Landau levels with both Rashba and Dresselhaus coupling

An electron in the continuum plane has H = ½π² + 0.2(σ_xπ_y − σ_yπ_x) + 0.3(σ_xπ_x − σ_yπ_y) − ½σ_z, with π = p + (−y, x) for a field B = 2, Pauli matrices σ and ħ = m = e = 1. With n the Landau index, the parity (−1)ⁿσ_z is conserved. Enclose E, the second Landau level of parity +1.

Bounds, including intermediate ones, are rounded outwards (lower ones down, upper ones up). Relative gaps and percentages come from the printed numbers.

The state (n, σ_z) has energy 2(n + ½) − ½σ_z. The Rashba term joins (n, ↑) to (n + 1, ↓), with the squared element 2·2·0.2²(n + 1) = 0.16(n + 1). The Dresselhaus term joins (n, ↓) to (n + 1, ↑), with 0.36(n + 1). The sector is a chain with energies aᵢ and bonds bᵢ from i to i + 1:
i | n, spin | aᵢ | bᵢ²
0 | 0, ↑ | 0.5 | 0.16
1 | 1, ↓ | 3.5 | 0.72
2 | 2, ↑ | 4.5 | 0.48
3 | 3, ↓ | 7.5 | 1.44
4 | 4, ↑ | 8.5 | 0.8
5 | 5, ↓ | 11.5 | 2.16
6 | 6, ↑ | 12.5 | 1.12
7 | 7, ↓ | 15.5 | 2.88

Cutting the chain gives upper bounds. For lower bounds, Cauchy–Schwarz trades each bond b of the tail for shifts −w and −b²/w of its two sites. If the tail then stays above ε, there are at most as many levels below ε as negative pivots dᵢ = aᵢ − ε − bᵢ²/dᵢ₊₁.

Keep 3 sites, with w alternating between 0.12 and 0.27 from b₂ on. Site 3 becomes 7.5 − 0.27 − 0.48/0.12 ≥ 3.230, and site 4 becomes 8.5 − 0.12 − 1.44/0.27 ≥ 3.046. Every two sites these rise by 1.3 and 1.3. At ε = 3.029:
  d₂ = 1.471 − 0.12 ≈ 1.351
  d₁ = 0.471 − 0.72/1.351 ≈ −0.06194
  d₀ = −2.529 + 0.16/0.06194 ≈ 0.054
With one negative pivot, E ≥ 3.029. The plain cut at ε = 3.062 has
  d₂ = 1.438
  d₁ = 0.438 − 0.72/1.438 ≈ −0.062695
  d₀ = −2.562 + 0.16/0.062695 ≈ −0.0100
With two negative pivots, E ≤ 3.062.

Keep 6 sites, with w alternating between 0.24 and 0.092 from b₅ on. Site 6 becomes 12.5 − 0.092 − 2.16/0.24 ≥ 3.4080000, and site 7 becomes 15.5 − 0.24 − 1.12/0.092 ≥ 3.0860869. Every two sites these rise by 1.0 and 0.52. At ε = 3.0315240:
  d₅ = 8.468476 − 0.24 ≈ 8.228476
  d₄ = 5.468476 − 0.8/8.228476 ≈ 5.37125265
  d₃ = 4.468476 − 1.44/5.37125265 ≈ 4.20038211
  d₂ = 1.468476 − 0.48/4.20038211 ≈ 1.354200682
  d₁ = 0.468476 − 0.72/1.354200682 ≈ −0.063202952
  d₀ = −2.531524 + 0.16/0.063202952 ≈ 0.0000033
With one negative pivot, E ≥ 3.0315240. The plain cut at ε = 3.0315251 has
  d₅ = 8.4684749
  d₄ = 5.4684749 − 0.8/8.468475 ≈ 5.37400689
  d₃ = 4.4684749 − 1.44/5.37400689 ≈ 4.200518414
  d₂ = 1.4684749 − 0.48/4.200518414 ≈ 1.3542032905
  d₁ = 0.4684749 − 0.72/1.3542032905 ≈ −0.0632030283
  d₀ = −2.5315251 + 0.16/0.0632030283 ≈ −0.00000083
With two negative pivots, E ≤ 3.0315251.

In exact arithmetic, with gaps relative to the cyclotron energy 2:
sites | first w | lower | upper | relative gap | seconds
2 | 0.54 | 3.02 | 3.56 | 0.27 | 0.03
3 | 0.12 | 3.029 | 3.062 | 0.017 | 0.04
4 | 0.27 | 3.0315 | 3.0335 | 0.0010 | 0.03
5 | 0.098 | 3.031523 | 3.031560 | 1.9e-5 | 0.03
6 | 0.24 | 3.0315240 | 3.0315251 | 5.5e-7 | 0.03
8 | 0.22 | 3.03152410039 | 3.03152410058 | 9.5e-11 | 0.03

The eigenstate's weights on sites 0 to 5 are about 0.0174, 0.6999, 0.2748, 0.0075, 3.7e-4 and 4.4e-6 (uncertified). They give ⟨σ_z⟩ ≈ −0.415. Second-order perturbation theory from site 1 gives 3.5 + 0.16/3 − 0.72/1 ≈ 2.833, which is below the best lower bound by 9.9% of 2.

The first three levels of each parity:
parity | level | lower | upper
+1 | 1 | 0.44434 | 0.44435
+1 | 2 | 3.03152 | 3.03153
+1 | 3 | 4.83962 | 4.83963
−1 | 1 | 1.20429 | 1.20430
−1 | 2 | 2.67893 | 2.67894
−1 | 3 | 4.89670 | 4.89671
The ground level has parity +1, and the first gap lies between 0.75994 and 0.75996, against 1 without spin–orbit coupling.